A moment hierarchy for spins 3/2 on a snub cube

All 24 sites have spin s = 3/2. H = Σ J Sᵢ·Sⱼ over 60 bonds:
J = 1 on the path 1–2–…–24, 1–3, 1–4, 1–5, 1–9, 2–9, 2–10, 2–15, 3–16, 3–17, 4–6, 4–17, 5–7, 5–8, 6–23, 6–24, 7–12, 7–24, 8–11, 8–12, 9–11, 10–14, 10–15, 11–13, 12–21, 13–20, 13–21, 14–19, 14–20, 15–19, 16–18, 16–19, 17–23, 18–22, 18–23, 20–22, 21–24, 22–24
It has 2.8×10¹⁴ states and 24 site symmetries. Enclose its ground-state energy E₀.

Bounds are rounded outwards (lower ones down, upper ones up), and μ is rounded up. Gaps and percentages come from the printed bounds.

Luttinger–Tisza. The matrix J has det(x − J) = (x + 1)⁴(x − 5)(x² − 2x − 6)³(x² + 2x − 2)²(x³ + x² − 4x − 2)³. Its lowest eigenvalue is about −2.7321 (2-fold), so J + μ ⪰ 0 for μ = 2.733. Then H + ½Σ μSᵢ² is a sum of squares, and E₀ ≥ −½Σ μ s(s+1) = −½(24×2.733×3.75) ≥ −122.985. With s² instead, unentangled states have ⟨H⟩ ≥ −73.791.

Or split H into solvable pieces and their symmetry images, and add up the minima. S(A) sums the spins on the sites A:
  0.5 S(1,8)·S(5,9) ≥ −0.5×3×(3 + 1) = −6 [6 images]
  0.25 S(1,2,3)² ≥ 0.25×(1/2)×(3/2) = 0.1875 [24 images]
  0.25 S(1,3,4)² ≥ 0.25×(1/2)×(3/2) = 0.1875 [8 images]
Pairs in several pieces get their full J: 2×0.5 = 1 on 1–2, 1–3, 1–5 (and pairs equivalent by symmetry). Subtract the squares' s(s+1) terms, 24×3.75 = 90. So E₀ ≥ −6×6 + 24×0.1875 + 8×0.1875 − 90 = −120. Luttinger–Tisza's optimum would make 0.5 S(1,8)·S(5,9) ≈ −6.50, below its minimum.

Matrix-product states of spin 0 keeping 10, 30, 100 and 300 multiplets (97 s) certify E₀ ≤ −80.067, −84.592, −86.794 and −87.539. From below, minimize ⟨H⟩ over moments that obey ⟨O†O⟩ ≥ 0 for O in a growing span of operators, and two commutator conditions that any ground state meets. Quadratics are Sᵢ·Sⱼ, Sᵢ×Sⱼ and the symmetric traceless tensors SᵢᵃSⱼᵇ (also with i = j). Gaps are relative to the best trial energy, −87.539:
  the identity and the 24 spins, which is Luttinger–Tisza with the best μ (16 moments, <0.1 s): E₀ ≥ −122.943, gap 40%
  + quadratics on the 60 bonds (311 moments, 0.3 s): E₀ ≥ −91.748, gap 4.8%
  + quadratics on 156 pairs within distance 2 (1250 moments, 3 s): E₀ ≥ −90.265, gap 3.1%
  + quadratics on all 276 pairs (1689 moments, 16 s): E₀ ≥ −89.944, gap 2.7%
  + ⟨[H, Sᵢ·Sⱼ×Sₖ]⟩ = 0 (1689 moments, 15 s): E₀ ≥ −89.908, gap 2.7%
  + ⟨[O†, [H, O]]⟩ ≥ 0 (1689 moments, 41 s): E₀ ≥ −89.651, gap 2.4%
So −3.7355 ≤ E₀/24 ≤ −3.6474. Entanglement gains at least −73.791 + 87.539 = 13.748, and the enclosure's width, 2.112, is 15% of that.

The quadratics gain 32.999 in reaching −89.944. That bound falls to −93.799 (12% of the gain lost) without Sᵢ·Sⱼ, falls to −109.926 (61% of the gain lost) without Sᵢ×Sⱼ and barely changes without the tensors.

Uncertified mean ⟨Sᵢ·Sⱼ⟩ in the last relaxation (trial state in brackets), for 168 of the 276 pairs:
  distance 1: −0.10 (−0.01) on 12 pairs like 1–2, −1.29 (−1.29) on 24 pairs like 1–3, −2.39 (−2.35) on 24 pairs like 1–5
  distance 2: 1.72 (1.73) on 12 pairs like 1–6, 0.12 (0.10) on 24 pairs like 1–7, 2.06 (2.09) on 12 pairs like 1–8, 1.61 (1.65) on 24 pairs like 1–10
  distance 3: −1.00 (−1.00) on 24 pairs like 1–12
  distance 4: −1.43 (−1.56) on 12 pairs like 1–20
The pieces' gap of 37% arises as the trial state's unrounded correlations give 0.5 S(1,8)·S(5,9) ≈ −4.7 against −6, 0.25 S(1,2,3)² ≈ 0.99 against 0.1875 and 0.25 S(1,3,4)² ≈ 0.87 against 0.1875.

With ⟨H⟩ at most the trial energy, quadratics and commutators certify that in any ground state ⟨Sᵢ·Sⱼ⟩, averaged over the 12 pairs like 1–2, is in [−0.85, 0.53], which leaves its sign open. Likewise S(S+1) ≤ 13.1, so the total spin is at most 3.